When do the charges 1 and −2 bind the state (0,0,1)?

An electron in ℝ³ has H = −½Δ − 1/r_A + 2/r_B in atomic units, with A and B fixed R apart. In ξ = (r_A+r_B)/R and η = (r_B−r_A)/R, that state has axial angular momentum m = 1, no node in ξ and no node in η. We enclose the critical distance R* beyond which its energy E is negative.

Bounds are rounded outwards (lower ones down, upper ones up). Gaps and percentages come from the printed bounds, and the last table's shares are rounded down.

Far apart it is A's n = 2 parabolic state with n₁ = 0 and n₂ = 0, and E ≈ −1/8 + 2/R, whose first two terms cancel at R = 16. By scaling, a level once bound stays so as R grows. At zero energy, 2r_Ar_B·H splits into X = −∂(ξ²−1)∂ + 1/(ξ²−1) + Rξ and Y = −∂(1−η²)∂ + 1/(1−η²) − 3Rη. The state is bound exactly when X's lowest eigenvalue α and Y's lowest β have α + β < 0.
Put κ² = 2R and x = κ(ξ−1). Expand in Laguerre functions, f = √x e^(−x/2) Σ cₖLₖ⁽¹⁾(x), whose squared norms go as the binomials C(k+1,1). X is the diagonal κ(2k+2) + κ²/2 + ¼, plus D†D with D = x d/dx + ½, minus 0.5κ/(x+2κ). D†D is a sum of squares, Σ ¼C(k+1,1)[k·cₖ₋₁ − (k+2)cₖ₊₁]². The last term is −1/4 plus more squares, since f²x/(x+2κ) is the minimum of (f−d)² + xd²/(2κ) over a second series d with coefficients dₖ. On series Σ (2l+1)uₗPₗ⁽¹⁾(η) of associated Legendre functions, Y has the form Σ C(l+1,2)[(2l+1)(l²+l−3R)uₗ² + 3R(l+2)(uₗ−uₗ₊₁)²]. Dropping squares lowers every eigenvalue, setting coefficients to zero raises it, and the negative pivots of Gaussian elimination count a form's negative eigenvalues. Forms are shown rounded, but their pivots come from the exact ones.

Take κ = 5.4, so R = 14.58, and drop the squares that reach k ≥ 3 or l ≥ 9. X − 25.7 leaves a tail ≥ 32.0 and
−0.32c₀² + 20.96c₁² + 63.84c₂² + 0.25(2c₁)² + 0.5(c₀ − 3c₂)² + 0.25(c₀ − d₀)² + 0.5(c₁ − d₁)² + 0.75(c₂ − d₂)² + 0.04630(d₀ − d₁)² + 0.1389(d₁ − d₂)²,
with the pivots 0.296 (d₀), 0.219 (c₀), 0.671 (d₁), 22.1 (c₁), 0.860 (d₂), 58.0 (c₂), so α ≥ 25.7. Y + 25.7 leaves a tail ≥ 71.9 and this matrix:
l | diagonal | to l+1 | pivot
1 | 83.1 | −131.2 | 83.1
2 | 475.5 | −524.9 | 268
3 | 1583 | −1312 | 557
4 | 4113 | −2624 | 1019
5 | 9191 | −4593 | 2433
6 | 18482 | −7348 | 9811
7 | 34314 | −11022 | 28810
8 | 44046 | – | 39829
With no negative pivot, β ≥ −25.7, so R* ≥ 14.58.

Take κ = 5.5, so R = 15.125, and zero the coefficients with k ≥ 3 or l ≥ 9. X − 26.7 leaves the form
−0.575c₀² + 20.85c₁² + 64.28c₂² + 0.25(2c₁)² + 0.5(c₀ − 3c₂)² + 0.75(2c₁)² + (3c₂)² + 0.25(c₀ − d₀)² + 0.5(c₁ − d₁)² + 0.75(c₂ − d₂)² + 0.04545(d₀ − d₁)² + 0.1364(d₁ − d₂)² + 0.2727d₂²,
with the pivots 0.295 (d₀), −0.0365 (c₀), 0.715 (d₁), 25.0 (c₁), 1.13 (d₂), 136 (c₂), so α < 26.7. Y + 26.7 leaves this matrix:
l | diagonal | to l+1 | pivot
1 | 86.1 | −136.1 | 86.1
2 | 490.5 | −544.5 | 275
3 | 1625 | −1361 | 548
4 | 4203 | −2723 | 824
5 | 9356 | −4764 | 362
6 | 18755 | −7623 | −44022
7 | 34734 | −11435 | 36054
8 | 60404 | – | 56778
With one negative pivot, β < −26.7, so R* < 15.125.

With R tuned, longer cuts close in on R*:
Laguerre terms | Legendre terms | R* ≥ | R* < | gap/R* | time
2 | 2 | 6.1 | 93.1 | 582% | 10 ms
2 | 4 | 11.8 | 16.0 | 28% | 10 ms
2 | 6 | 14.38 | 14.99 | 4.1% | 10 ms
3 | 8 | 14.9403 | 14.9448 | 0.030% | 10 ms
4 | 8 | 14.9405 | 14.9448 | 0.029% | 20 ms
6 | 8 | 14.94399 | 14.94448 | 0.0033% | 20 ms
6 | 10 | 14.944369 | 14.944418 | 0.00033% | 20 ms
9 | 10 | 14.9444121 | 14.9444127 | 4.0×10⁻⁶% | 40 ms
The estimate 16 was 7.1% too large.

Past 14.9, separation at E < 0 encloses the energy:
R | E | share of −1/8, at least | large-R series
16 | [−0.00698, −0.00697] | 5.5% | 0
19 | [−0.0236, −0.0235] | 18% | −0.0197
24 | [−0.0435, −0.0434] | 34% | −0.0417
30 | [−0.0592, −0.0591] | 47% | −0.0583
45 | [−0.0808, −0.0807] | 64% | −0.0806
75 | [−0.0984, −0.0983] | 78% | −0.0983